Bounds on the magnetization curve of the spin-1/2 Heisenberg antiferromagnet on a partly bond-decorated prismatic pentagonal lattice, J = (1, 1, 1)

Spins 1/2 sit on the infinite prismatic pentagonal lattice with an extra site on each bond of one kind. Its 2D cell has five sites (A, B1, B2, C1, C2), and C2(1,0) is C2 shifted by (1,0) cells. Each cell's seven bonds form three symmetry classes:
class 1, J₁ = 1: B1–C1, B1–C2, B2–C1, B2–C2(1,0) (making chains)
class 2, J₂ = 1: A–B1, A–B2(0,−1) (original bonds, making three-site paths)
class 3, J₃ = 1: A–A(1,0) (original bonds, making chains)
H = Σ J Sᵢ·Sⱼ − h Σ Sᶻᵢ counts each bond once, with ħ = 1. Bound the ground-state energy per site e at every h ≥ 0, and the field h* at which all spins become polarized.

Decimal bounds and ranges are rounded outwards (lower ends down, upper ends up), the cone's coefficient of sin²θ up and its highest h down. Gaps and the trial energy's size come from the rounded bounds.

Let c₁, c₂, c₃ be the mean of ⟨S·S⟩ over each class, and m that of ⟨Sᶻ⟩, which by site letter is m = (1/5)m(A) + (2/5)m(B) + (2/5)m(C). Then e = (4/5)c₁ + (2/5)c₂ + (1/5)c₃ − hm. A piece with total spin T has Tᶻ ≤ T, so any rising line under its levels, plotted against T, is an operator inequality in Tᶻ. Averaged over the piece's symmetry copies, it holds for these means in any state. S₁, S₂, … are a piece's spins as listed, and a sum of spins shares its letter with its quantum number.

The bond B1–C1 has levels −3/4, 1/4 at T = 0, 1, so c₁ ≥ max[−3/4, m(B) + m(C) − 3/4].
The bond A–B1 likewise gives c₂ ≥ max[−3/4, m(A) + m(B) − 3/4].
The bond A–A(1,0) likewise gives c₃ ≥ max[−3/4, 2m(A) − 3/4].
(a) On the three-arm star {B1, A, C1, C2}, K = S₂+S₃+S₄ and T = S₁+K give S₁·K = (1/2)T(T+1) − (1/2)K(K+1) − 3/8. Its lowest level for each T is −3/4, −5/4, 3/4 at T = 0, 1, 2, and Tᶻ averages to m(A) + m(B) + 2m(C). So
  2c₁ + c₂ ≥ max[−5/4, 2m(A) + 2m(B) + 4m(C) − 13/4].
(b) On the four-arm star {A, B1, A(1,0), A(−1,0), B2(0,−1)}, K = S₂+S₃+S₄+S₅ and T = S₁+K give S₁·K = (1/2)T(T+1) − (1/2)K(K+1) − 3/8. Its lowest level for each T is −1, −3/2, 1 at T = 1/2, 3/2, 5/2, and Tᶻ averages to 3m(A) + 2m(B). So
  2c₂ + 2c₃ ≥ max[−3/2, (15/2)m(A) + 5m(B) − 21/4].
(c) On the two-arm star {A, B1, B2(0,−1)}, K = S₂+S₃ and T = S₁+K give S₁·K = (1/2)T(T+1) − (1/2)K(K+1) − 3/8. Its lowest level for each T is −1, 1/2 at T = 1/2, 3/2, and Tᶻ averages to m(A) + 2m(B). So
  2c₂ ≥ max[−1, (3/2)m(A) + 3m(B) − 7/4].
(d) The two-arm star {B1, C1, C2} has the levels of (c), and Tᶻ averages to m(B) + 2m(C). So
  2c₁ ≥ max[−1, (3/2)m(B) + 3m(C) − 7/4].

Minimizing e under these, with c₁ ≤ 1/4, c₂ ≤ 1/4, c₃ ≤ 1/4, |m(A)| ≤ 1/2, |m(B)| ≤ 1/2 and |m(C)| ≤ 1/2, gives a broken line:
h | optimal c₁, c₂, c₃ | optimal m(A), m(B), m(C) | e ≥
0 to 2/3 | −1/2, −1/4, −1/2 | 1/8, 0, 1/4 | −3/5 − (1/8)h
2/3 to 5/2 | −35/88, −5/11, −13/44 | 5/22, 3/44, 25/88 | −123/220 − (41/220)h
5/2 to 26/9 | −1/56, −2/7, −13/28 | 1/7, 9/28, 23/56 | −31/140 − (9/28)h
26/9 to 7/2 | 1/4, −1/11, −29/44 | 1/22, 1/2, 1/2 | 7/220 − (9/22)h
above 7/2 | 1/4, 1/4, 1/4 | 1/2, 1/2, 1/2 | 7/20 − (1/2)h
As e is concave in h, and its slope is at least −1/2, only the corners need proof, each by a positive combination of the inequalities:
  h = 0: e = (1/5)(2c₁ + c₂) + (1/5)(c₂ + c₃) + (2/5)c₁ ≥ −1/4 − 3/20 − 1/5 = −3/5
  h = 2/3: e = (4/15)(c₁ − m(B) − m(C)) + (1/15)(c₃ − 2m(A)) + (4/15)(2c₁ + c₂) + (2/15)(c₂ + c₃) ≥ −1/5 − 1/20 − 1/3 − 1/10 = −41/60
  h = 5/2: e = (2/5)(c₁ − m(B) − m(C)) + (3/10)(c₂ − m(A) − m(B)) + (1/10)(c₃ − 2m(A)) + (1/10)(c₂ + c₃) + (1/10)(4c₁ − 3m(B) − 6m(C)) ≥ −3/10 − 9/40 − 3/40 − 3/40 − 7/20 = −41/40
  h = 26/9: e = (4/45)(c₁ − m(B) − m(C)) + (7/45)(c₃ − 2m(A)) + (2/45)(c₂ + c₃) + (4/45)(4c₂ − 3m(A) − 6m(B)) + (8/45)(4c₁ − 3m(B) − 6m(C)) ≥ −1/15 − 7/60 − 1/30 − 14/45 − 28/45 = −23/20
  h = 7/2: e = (3/5)(−m(C)) + (4/5)(c₁ − m(B) − m(C)) + (1/5)(c₃ − 2m(A)) + (1/10)(4c₂ − 3m(A) − 6m(B)) ≥ −3/10 − 3/5 − 3/20 − 7/20 = −7/5

Trial states give upper bounds. In the cone state the spins have azimuth 0° at A, 180° at B1, 105° at B2, 320° at C1, 35° at C2, advancing by 215° and 285° per cell along the axes, and one polar angle θ. So e ≤ −0.3021 sin²θ + (7/20) cos²θ − (1/2)h cos θ, which is least at cos θ ≈ 0.3834 h, up to 1.
State 1 has all spins up: c₁ = 1/4, c₂ = 1/4, c₃ = 1/4 and m = 1/2, so e ≤ 7/20 − (1/2)h.

The pieces are added one at a time below. Gaps are relative to 0.302, the size of the trial energy at h = 0. The last column is what the inequalities allow once e is at most the trial energy, before that is rounded.
h | e ≥ from bonds | with (a) | with (b) | with (c) | with (d) | e ≤ | gap | m over its saturated value
0 | −1.050 | −0.650 | −0.650 | −0.650 | −0.600 | −0.302 (cone) | 99% | ≤ 0.58
0.5 | −1.050 | −0.750 | −0.675 | −0.675 | −0.663 | −0.326 (cone) | 112% | ≤ 0.69
1 | −1.050 | −0.850 | −0.750 | −0.750 | −0.746 | −0.397 (cone) | 116% | ≤ 0.80
1.5 | −1.050 | −0.950 | −0.850 | −0.850 | −0.839 | −0.517 (cone) | 107% | ≤ 0.89
2 | −1.050 | −1.050 | −0.950 | −0.950 | −0.932 | −0.685 (cone) | 82% | 0.08 to 0.96
2.5 | −1.150 | −1.150 | −1.057 | −1.057 | −1.025 | −0.901 (cone) | 41% | 0.24 to 1.00
3 | −1.250 | −1.250 | −1.234 | −1.222 | −1.196 | −1.150 (state 1) | 15% | 0.50 to 1.00

Above h = 7/2 the lower bound equals the polarized state's energy, so h* ≤ 7/2. The cone is lower than that state up to h = 2.608. Small tilts εu, with u = 6, −2, −2, 1, 0 on A, B1, B2, C1, C2 and reversed with each step along the first axis, do better. As Σ(uᵢ − uⱼ)² is 26, 128 and 144 by class, they change a cell's energy by ε²/2 times hΣSᵢuᵢ² − ΣJSᵢSⱼ(uᵢ − uⱼ)² = (45/2)h − 149/2, which is negative for h < 149/45. So 3.311 ≤ h* ≤ 3.500.